Replacing the long-range repulsion in a 12-dot piece of the triangular lattice by a short-range lower bound

The dots, with one orbital each, lie on a triangular grid:

   1
 2   3   4
   5       6   7
 8   9  10  11
      12

The 18 nearest-neighbour bonds are 1–2–3–4, 6–7, 8–9–10–11, 1–3, 2–5, 3–5, 4–6, 5–8, 5–9, 6–10, 6–11, 7–11, 9–12 and 10–12. The Hamiltonian is H = −t Σ hᵢⱼ + U Σ nᵢ↑nᵢ↓ + Σ Vᵢⱼnᵢnⱼ, where hᵢⱼ = Σσ (c†ᵢσ cⱼσ + h.c.) hops along a bond. Here t = 1 and U = 12, so energies are in units of t. The last sum has each pair of dots once. At r spacings apart, Vᵢⱼ is 3/r rounded to 0.01.

E₀ is the lowest energy of this finite extended Hubbard model with three electrons. How much of the repulsion can a short-range model keep, while staying below it as an operator?

Bounds are rounded outwards (lower ones down, upper ones up), and the uniform repulsion W is rounded down. Errors come from the printed numbers.

Up to one-body terms the repulsion is ½Σᵢⱼ Vᵢⱼnᵢnⱼ, with Vᵢᵢ = U. Some of its rows are:
dot 1: 12.00, 3.00, 3.00, 1.73, 1.73, 1.13, 0.87, 1.13, 1.13, 1.00, 0.83, 0.83
dot 2: 3.00, 12.00, 3.00, 1.50, 3.00, 1.13, 0.83, 1.73, 1.50, 1.13, 0.87, 1.00
dot 3: 3.00, 3.00, 12.00, 3.00, 3.00, 1.73, 1.13, 1.50, 1.73, 1.50, 1.13, 1.13
dot 4: 1.73, 1.50, 3.00, 12.00, 1.73, 3.00, 1.73, 1.13, 1.50, 1.73, 1.50, 1.13
dot 5: 1.73, 3.00, 3.00, 1.73, 12.00, 1.50, 1.00, 3.00, 3.00, 1.73, 1.13, 1.50
dot 8: 1.13, 1.73, 1.50, 1.13, 3.00, 1.13, 0.83, 12.00, 3.00, 1.50, 1.00, 1.73

Put xᵢ = nᵢ − ρᵢ, with ρ = (0.29, 0.32, 0.28, 0.05, 0.22, 0.28, 0.29, 0.2, 0.33, 0.22, 0.32, 0.2) rounded from the symmetry-averaged density of H's numerical ground state, so that Σxᵢ = 0; all eigenvalues below are on such neutral vectors. If V − W is positive semidefinite on them, dropping ½x·(V − W)x can only lower the energy. This is Onsager's argument, and it leaves the repulsion W and a one-body potential. The simpler model's ground state, tried in the full H, also gives an upper bound. A uniform on-site W can be as large as V's least eigenvalue, 7.842, whose charge pattern is (0.17, −0.13, −0.40, 0.30, 0.42, −0.40, 0.17, −0.03, −0.37, 0.42, −0.13, −0.03). With W = 7.84, the dropped term's mean in H's numerical ground state is spread over V's eigenvectors as follows.

eigenvalue v | ⟨x²⟩ along it | ½(v − 7.84)⟨x²⟩
7.842 | 0.2403 | 0.0002
8.060 | 0.2458 | 0.027
8.174 | 0.2461 | 0.041
8.717 | 0.2591 | 0.114
8.779 | 0.2959 | 0.139
9.153 | 0.2507 | 0.165
9.562 | 0.2218 | 0.191
10.790 | 0.1508 | 0.222
10.919 | 0.1746 | 0.269
14.200 | 0.0746 | 0.237
16.160 | 0.0515 | 0.214

A small semidefinite program then chooses, for each of three ranges, a W that is positive semidefinite on neutral vectors and makes that mean nearly least, and V − W ⪰ 0 is checked exactly after rounding. The table has one entry of each symmetry class where some W isn't 0.

dot or pair | V | W on-site | W up to one bond | W up to two bonds
1 | 12.00 | 8.51 | 10.36 | 10.80
2 | 12.00 | 8.57 | 9.83 | 11.04
3 | 12.00 | 8.20 | 9.63 | 10.28
4 | 12.00 | 7.07 | 9.35 | 10.40
5 | 12.00 | 7.13 | 9.44 | 10.30
8 | 12.00 | 9.07 | 9.71 | 10.50
9 | 12.00 | 7.84 | 9.91 | 10.32
1–2 | 3.00 | 0 | 1.33 | 2.01
1–3 | 3.00 | 0 | 1.19 | 1.66
2–3 | 3.00 | 0 | 1.03 | 1.77
2–5 | 3.00 | 0 | 0.86 | 1.78
3–4 | 3.00 | 0 | 0.85 | 1.40
3–5 | 3.00 | 0 | 0.79 | 1.38
5–8 | 3.00 | 0 | 0.99 | 1.58
5–9 | 3.00 | 0 | 0.99 | 1.37
8–9 | 3.00 | 0 | 1.12 | 1.57
1–4 | 1.73 | 0 | 0 | 0.61
1–5 | 1.73 | 0 | 0 | 0.54
2–4 | 1.50 | 0 | 0 | 0.41
2–8 | 1.73 | 0 | 0 | 0.58
2–9 | 1.50 | 0 | 0 | 0.27
3–6 | 1.73 | 0 | 0 | 0.16
3–8 | 1.50 | 0 | 0 | 0.18
3–9 | 1.73 | 0 | 0 | 0.19
4–5 | 1.73 | 0 | 0 | 0.18
5–10 | 1.73 | 0 | 0 | 0.15
5–12 | 1.50 | 0 | 0 | 0.26
8–12 | 1.73 | 0 | 0 | 0.52

Each interacting model's energy is certified by Cholesky factorization in every spin sector, in about 0.06 s. The best determinant found gives −3.458, which is 0.228 above the last row's upper bound. Errors are measured from that bound, as shares of this correlation energy.

W | largest eigenvalue of V − W | dropped term's mean in H's state | Σ⟨nᵢ↑nᵢ↓⟩ in the simpler model | E₀ ≥ | E₀ ≤ | lower bound's error
none (Hartree) | 16.16 | 10.287 | 0.28 | −15.127 | 1.001 | 5018%
uniform on-site | 8.32 | 1.619 | 0.03 | −5.462 | −3.474 | 779%
on-site | 7.95 | 1.198 | 0.03 | −5.109 | −3.383 | 624%
up to one bond | 3.67 | 0.401 | 0.02 | −4.106 | −3.665 | 184%
up to two bonds | 0.94 | 0.160 | 0.01 | −3.849 | −3.683 | 71%
all of V | 0.00 | 0.000 | 0.01 | −3.687 | −3.686 | –

Cutting V off in the fluctuations x, while keeping the one-body potential, isn't safe. Taking U alone or U and the bonds' Vᵢⱼ as W leaves least eigenvalues of −4.16 and −4.20 in V − W, and gives energies of about −0.790 and −3.451, both above E₀.